The second ²P° level of Ar¹⁵⁺, by projecting the repulsion

Ar¹⁵⁺ has three electrons around a clamped point nucleus of charge Z = 18. In the continuum, H = Σᵢ(pᵢ²/2 − 18/rᵢ) + Σᵢ<ⱼ 1/rᵢⱼ hartree. The sector ²P° has spin 1/2, L = 1 and odd parity, with multiplets at E₁ ≤ E₂ ≤ …. Enclose E₂.

Bounds and ranges are rounded outwards (lower ends down, upper ends up), with the blocks' levels rounded down. The shares kept and each step's gap come from the printed numbers.

Without repulsion the orbitals lie at −162/n², and ²P° begins with 1s²2p at −364.5; 1s²3p at −342; 1s²4p at −334.125. So E₂ ≥ −342. As Z → ∞ the second level becomes 1s²3p. The hydrogenic Slater integrals of 1s²3p, in units of Z, are F⁰ = 5/8 for 1s²; F⁰ = 1783/16384, G¹ = 891/65536 for 1s3p.

For a projector P on pair functions, Cauchy–Schwarz gives 1/r₁₂ ≥ P(P r₁₂ P)⁻¹P (Bazley). With a single function this replaces ⟨1/r₁₂⟩ by 1/⟨r₁₂⟩. At Z = 18 the three pairs of 1s²3p ²P° are:
pair | number | ⟨1/r₁₂⟩ | ⟨r₁₂⟩ | share kept
1s² ¹S | 1 | F⁰ = 11.25 | 0.1215 | 73%
1s3p ³P° | 3/2 | F⁰ − G¹/3 = 1.877 | 0.7020 | 76%
1s3p ¹P° | 1/2 | F⁰ + G¹/3 = 2.040 | 0.6990 | 70%
Summed over pairs, that keeps 11.1 of a repulsion of 15.1.

Let P cover all pairs from 1s, 2p–3p, so that an electron outside this set feels no repulsion. Lower all omitted orbitals of each l to the first of them, written for instance ≥4p (Fox). This comparison Hamiltonian splits into blocks. The inner block, with all three in the set, has ten states, starting at −349.196 and −330.700. The others have infinitely degenerate levels. Here are the lowest few, one for each symmetry of the core, which is named by its largest component:
1s² ¹S + ≥4p: −315.726 − 162/16 ≥ −325.851
1s2p ³P° + ≥2s: −199.026 − 162/4 ≥ −239.526
No such block undercuts −330.700, so E₂ ≥ −330.700.

Next we add hydrogenic shells or compact orbitals r^(l+j) exp(−36r), j = 0, 1, …, whose one-electron levels are also replaced by lower bounds. Compact (1,1) means one s and one p in all. At each step E₂ lies above the lesser of the two block columns, and below full CI in the same orbitals, all verified in interval arithmetic. Gaps are relative to 14.760, the best CI energy's rise above −342, and times leave out the integrals and the other moves.
step | added | states | inner block's second level | lowest other block | CI | gap | seconds | other moves tried, and their gaps
1 | 1s, 2p–3p | 10 | −330.700 | ¹S + ≥4p at −325.851 | −326.714 | 27% | 0.07 | –
2 | compact (1,1) | 39 | −328.611 | ¹S + ≥4p at −323.836 | −326.792 | 12% | 0.03 | 4p: 24%
3 | compact (2,2,1) | 136 | −328.079 | ¹S + ≥4p at −323.419 | −326.893 | 8.0% | 0.07 | 4p: 9.7%
4 | 4p | 215 | −327.927 | ¹S + ≥5p at −319.773 | −327.111 | 5.5% | 0.08 | compact (3,3,2,1): 6.1%; 3d: 8.0%
5 | compact (3,3,2,1) | 563 | −327.717 | ¹S + ≥5p at −319.654 | −327.155 | 3.8% | 0.1 | 5p: 5.0%; 3d: 5.5%
6 | compact (5,4,3,2) | 1352 | −327.599 | ¹S + ≥5p at −319.596 | −327.182 | 2.8% | 0.2 | 5p: 3.3%; 3d: 3.8%
7 | compact (7,6,5,4,3) | 5313 | −327.467 | ¹S + ≥5p at −319.532 | −327.218 | 1.7% | 0.7 | 5p: 2.4%; 3d: 2.8%
8 | 5p | 5984 | −327.451 | ¹S + ≥6p at −317.551 | −327.234 | 1.5% | 0.6 | 3d: 1.6%
9 | 6p | 6723 | −327.445 | ¹S + ≥7p at −316.358 | −327.240 | 1.4% | 0.6 | 3d: 1.4%
10 | 3d | 7596 | −327.436 | ¹S + ≥7p at −316.358 | −327.240 | 1.3% | 0.7 | 7p: 1.3%
Thus −327.436 ≤ E₂ ≤ −327.240, from step 10.

These diagnostics are uncertified, and use unrounded values. The last CI state's repulsion of 14.4 comes mainly from the pair symmetries below. The fourth column is the share that the projection misses in each step's own CI state. The last is how far the second inner level, whichever state that then is, falls if this symmetry's repulsion is dropped.
symmetry | pairs | repulsion | missed at steps 1–10 | fall
¹S | 1.00 | 10.9 | 26%, 6.6%, 3.3%, 3.3%, 2.4%, 1.9%, 1.3%, 1.3%, 1.3%, 1.3% | 10.9
³P° | 1.50 | 2.57 | 23%, 16%, 8.6%, 4.5%, 2.2%, 1.3%, 0.62%, 0.53%, 0.50%, 0.23% | 2.62
¹P° | 0.50 | 0.924 | 29%, 18%, 9.4%, 5.6%, 2.8%, 1.9%, 0.98%, 0.89%, 0.86%, 0.61% | 0.918
In all 0.16 is missed, 92% of it in ¹S pairs, against a last gap of 0.196. Traces aside, the CI state (in brackets, the inner block's) has 2.000 (2.000) s and 1.000 (1.000) p electrons, and in unscreened orbitals it includes 95.8% (95.8%) 1s²3p, 2.7% (2.5%) 1s²4p and 0.73% (0.69%) 1s²2p.

The ²P° continuum starts at the lowest ¹S level of Ar¹⁶⁺, which a separate calculation puts in [−312.91, −312.90]. So E₂ is bound by 14.33 to 14.54 hartree (389.9 to 395.7 eV). Step 10's other eigenvalues put E₁ in [−345.518, −345.343]. With the inner block's next level in place of its second, the lower bound on E₃ first clears −327.240 at step 1, with −325.851, and reaches −321.158 at step 10, which proves E₃ − E₂ ≥ 6.082.

Beyond first order, Δ = E₂ + (19/18)Z² − 0.83812Z lies in [−0.523, −0.326]. Projection and CI at other charges give:
Si¹¹⁺, Z = 14 (1s, 2p–6p, 3d + 25 compact): E₂ in [−195.636, −195.484], Δ in [−0.481, −0.328]
Fe²³⁺, Z = 26 (1s, 2p–6p + 25 compact): E₂ in [−692.381, −692.088], Δ in [−0.617, −0.323]